Handy–Bessis bounds for a planar rotor in the potential 2 cos φ + sin 2φ + 5 sin 3φ

A planar rotor has H = n² + V in units of its rotational constant, with V = 2 cos φ + sin 2φ + 5 sin 3φ and n = −i d/dφ on functions of period 2π. V has a local minimum of −5.91 at φ ≈ −2.66; a local minimum of −5.18 at φ ≈ 1.66; a local minimum of −4.18 at φ ≈ −0.566; a local maximum of 2.40 at φ ≈ 2.62; a local maximum of 5.00 at φ ≈ −1.57; a local maximum of 7.60 at φ ≈ 0.524. Bound the lowest level, E₀.

Bounds, including derived ones, are rounded outwards (lower ones down, upper ones up). Widths come from the printed numbers.

The lowest state has no node, so cₜ = ∫ψ cos tφ dφ and sₜ = ∫ψ sin tφ dφ are the moments of a positive measure. For a test function h, (H − E)h = R with
  R = −h″ + (2 cos φ + sin 2φ + 5 sin 3φ − E)h.
At E = E₀, ∫Rψ dφ = 0. Taking h = cos tφ and sin tφ gives
  cₜ₊₁ + [t² − E]cₜ + cₜ₋₁ + 2.5sₜ₊₃ + 0.5sₜ₊₂ − 0.5sₜ₋₂ − 2.5sₜ₋₃ = 0
  −2.5cₜ₊₃ − 0.5cₜ₊₂ + 0.5cₜ₋₂ + 2.5cₜ₋₃ + sₜ₊₁ + [t² − E]sₜ + sₜ₋₁ = 0
With c₀ = 1, in terms of E, c₁, s₁, c₂, s₂ and c₃,
  s₃ = 0.2E − 0.4c₁ − 0.2s₂
  c₄ = 0.2c₁ + 0.4s₁ − 0.4Es₁ + c₂ + 0.4s₂ − 0.2c₃
  s₄ = −0.4 − 0.04E − 0.32c₁ + 0.4Ec₁ − 0.2s₁ − 0.4c₂ − 0.96s₂
  c₅ = 0.2 + 0.08E + 0.8c₁ + 0.32s₁ + 0.08Es₁ − 0.2c₂ + 1.44s₂ − 0.4Es₂ + 0.04c₃
  s₅ = 0.08 + 0.008E − 0.336c₁ − 0.08Ec₁ − 0.96s₁ − 1.52c₂ + 0.4Ec₂ + 0.192s₂ − 0.4c₃

Their Toeplitz matrix must be positive. Where that fails, some h has R > 0, which the integral above forbids at E₀. At E = −3.6,
  h = 2800 − cos 3φ − 1000 sin 3φ
  h″ = 9 cos 3φ + 9000 sin 3φ
  R = 7580 + 5100 cos φ + 0.5 sin φ − cos 2φ + 1800 sin 2φ − 12.6 cos 3φ + 1400 sin 3φ − cos 4φ − 1000 sin 4φ + 500 cos 5φ − 0.5 sin 5φ + 2500 cos 6φ − 2.5 sin 6φ
R is positive, with minimum 110 at φ ≈ −2.69. As h > 0 too, the local energy E + R/h exceeds E, and E₀ > −3.6 (Barta).
The table has the best bounds found as more moments are used, each with an exactly checked h. Diagonalization guides the search for E. The interval's width is relative to the first excitation energy, E₁ − E₀ ≈ 1.01.

moments up to | matrix size | E₀ | width | seconds
harmonic 4 | 5 | [−5.47, 4.70] | 10 | 0.04
harmonic 6 | 7 | [−3.16, 0.84] | 4.0 | 0.04
harmonic 8 | 9 | [−2.70, −1.47] | 1.2 | 0.06
harmonic 10 | 11 | [−2.13, −1.98] | 0.15 | 0.1
harmonic 12 | 13 | [−2.068, −2.049] | 0.019 | 0.1
harmonic 14 | 15 | [−2.0596, −2.0576] | 0.0020 | 0.2
harmonic 16 | 17 | [−2.058631, −2.058552] | 7.8×10⁻⁵ | 0.3
harmonic 20 | 21 | [−2.05859216, −2.05859185] | 3.1×10⁻⁷ | 0.5

Let E* be the lowest level for V = 2 cos φ + sin 2φ + 2.5 sin 3φ. With test functions h,
  R = −h″ + (2 cos φ + sin 2φ + 2.5 sin 3φ − E)h
  cₜ₊₁ + [t² − E]cₜ + cₜ₋₁ + 1.25sₜ₊₃ + 0.5sₜ₊₂ − 0.5sₜ₋₂ − 1.25sₜ₋₃ = 0
  −1.25cₜ₊₃ − 0.5cₜ₊₂ + 0.5cₜ₋₂ + 1.25cₜ₋₃ + sₜ₊₁ + [t² − E]sₜ + sₜ₋₁ = 0
  s₃ = 0.4E − 0.8c₁ − 0.4s₂
  c₄ = 0.4c₁ + 0.8s₁ − 0.8Es₁ + c₂ + 0.8s₂ − 0.4c₃
  s₄ = −0.8 − 0.16E − 0.48c₁ + 0.8Ec₁ − 0.4s₁ − 0.8c₂ − 0.84s₂
At E = −2,
  h = 4300 − 1000 cos φ + 300 cos 2φ − 300 sin 2φ − cos 3φ − 1000 sin 3φ
  h″ = 1000 cos φ − 1200 cos 2φ + 1200 sin 2φ + 9 cos 3φ + 9000 sin 3φ
  R = 6200 + 5025 cos φ − 424.5 sin φ + 799 cos 2φ + 250 sin 2φ + 289 cos 3φ − 1050 sin 3φ + 149 cos 4φ − 2100 sin 4φ + 875 cos 5φ + 374.5 sin 5φ + 1250 cos 6φ − 1.25 sin 6φ
R is positive, with minimum 280 at φ ≈ −2.79. Also h > 0, so E* > −2.
Moments up to harmonic 20 put E* in [−1.25153852, −1.25153851], and E* − E₀ in [0.80705333, 0.80705365].